Barta bounds for the 2sσ level of ClLi¹⁹⁺ at R = 0.15

An electron in ℝ³ has H = −½Δ − 17/r_A − 3/r_B in atomic units, with A and B fixed 0.15 apart. With ξ = (r_A+r_B)/0.15 and η = (r_B−r_A)/0.15, 2sσ is f(ξ)g(η), where f has one node and g has no node. We enclose its energy E without any integral.

Bounds are rounded outwards (lower ones down, upper ones up). Gaps come from the printed bounds.

For E = −(800/9)p², 2r_Ar_B(H−E) acts on fg as the sum of
X = −(ξ²−1)∂² − 2ξ∂ + p²(ξ²−1) − 3ξ and Y = −(1−η²)∂² + 2η∂ + p²(1−η²) − 2.1η.
X's second eigenvalue α and Y's lowest β grow with p and cancel at 2sσ, so α + β ≥ 0 at some p proves E ≥ −(800/9)p². Barta's inequality, applied between the nodes, keeps them within the ranges of Xf/f and Yg/g for trial functions with the right numbers of nodes. These ratios have poles unless Xf and Yg vanish at the nodes.

From below, take p = 0.7112, t = (ξ−1)/(ξ+1) in [0,1), and f = (ξ+1)^(1.1092) e^(−0.7112ξ)h(t). Then Xf/f has the term (1.4224×2.1092 − 3)ξ ≥ 0.00012608, and the rest is −2.6869 − 1.2303t − [t(1−t)²h″ + (1 − 2.6264t − 1.2184t²)h′]/h. Put h = (t−0.33035)exp(∫v dt) with v = ℓ + (t−0.33035)(0.0003), where ℓ ≈ 0.0020 has the least degree that makes Xf vanish at 0.33035. That makes the rest
0.3383 − 0.0014t + 0.0009t² − 0.0005t³ − (1×10⁻⁶)t⁴ − (9×10⁻⁸)t⁵,
which runs from 0.3383 at t = 0 to 0.3372 at 1. Adding the ξ term's 0.00012608, α ≥ 0.337.
Put g = exp(∫v dη) with v = 0.9505 − 0.0687η. Then Yg/g = 0.5058 − 2.1η − 0.5058η² − (1−η²)(0.8348 − 0.1306η + 0.0047η²) + 2η(0.9505 − 0.0687η)
= −0.3289 − 0.0684η + 0.1868η² − 0.1306η³ + 0.0047η⁴,
whose turning and end values are 0.0616 at η = −1, −0.3364 at 0.25, −0.3288 at 0.75 and −0.3364 at 1. So β ≥ −0.337, α + β ≥ 0, and E ≥ −(800/9)(0.7112)² ≥ −44.97. Here and below, coefficients are shown rounded, but each step and value uses the exact ones.

From above, take p = 0.705, and f = (ξ+1)^(1.127) e^(−0.705ξ)h(t). Then Xf/f has the term (1.41×2.127 − 3)ξ ≤ −0.00093, and the rest is −2.7161 − 1.2701t − [t(1−t)²h″ + (1 − 2.566t − 1.254t²)h′]/h. Put h = (t−0.3353)exp(∫v dt) with v ≈ 0.0046, which makes Xf vanish at 0.3353. That makes the rest
0.2617 + 0.0110t − 0.0034t² − (2×10⁻⁵)t³,
which runs from 0.2617 at t = 0 to 0.2693 at 1. Adding the ξ term's −0.00093, α ≤ 0.269.
Put g = exp(∫v dη) with v = 1.035 − 0.154η. Then Yg/g = 0.4970 − 2.1η − 0.4970η² − (1−η²)(0.9172 − 0.3188η + 0.0237η²) + 2η(1.035 − 0.154η)
= −0.4202 + 0.2888η + 0.0885η² − 0.3188η³ + 0.0237η⁴,
whose turning and end values are −0.2780 at η = −1, −0.5022 at −0.46, −0.2781 at 0.68 and −0.3380 at 1. So β ≤ −0.278, α + β ≤ −0.009, and E ≤ −(800/9)(0.705)² ≤ −44.18.

At p = 0.7112, α's floor 0.337 becomes −0.06 with the node 0.33035 at 0.32035, 0.13 with the node 0.33035 at 0.34035 and 0.336 without the coefficient 0.0003. At p = 0.7112, β's floor −0.337 becomes −2.24 without the coefficient 0.9505 and −0.43 without the coefficient −0.0687. Without (ξ+1)^(1.1092), Xf/f would fall like −1.5776ξ and give no bound.

Tuning p, the nodes and the polynomials in the two exponents, of the listed degrees in t and η, gives these bounds on E. It starts from a fit to the finite-difference results below. The slack is how far the floors lie under α and β at the true p.
degrees | lower | upper | gap/(−E) | slack under α, β | time
1, 0 | −66.9 | −24.9 | 94% | 0.0003, 2 | 80 ms
1, 1 | −45.4 | −41.5 | 8.7% | 0.0003, 0.05 | 70 ms
2, 2 | −44.95 | −44.33 | 1.4% | 2×10⁻⁵, 0.01 | 70 ms
2, 3 | −44.84 | −44.70 | 0.31% | 2×10⁻⁵, 0.004 | 50 ms
3, 4 | −44.813 | −44.785 | 0.062% | 2×10⁻⁶, 0.001 | 80 ms
4, 6 | −44.8035 | −44.8019 | 0.0036% | <10⁻⁶, 7×10⁻⁵ | 90 ms
5, 8 | −44.802868 | −44.802786 | 0.00018% | <10⁻⁶, 4×10⁻⁶ | 0.1 s

Finite differences, uncertified, give E ≈ −44.8028 and α = −β ≈ 0.3230, with f vanishing at t ≈ 0.331. At degree 2, the best Yg/g touches its floor at 0.25 (weight 0.62) and 1.00 (weight 0.38), the weights being the Lagrange multipliers of the search for the highest floor. As a distribution these have ⟨η⟩ = 0.54 and ⟨η²⟩ = 0.42, against the true 0.52 and 0.45.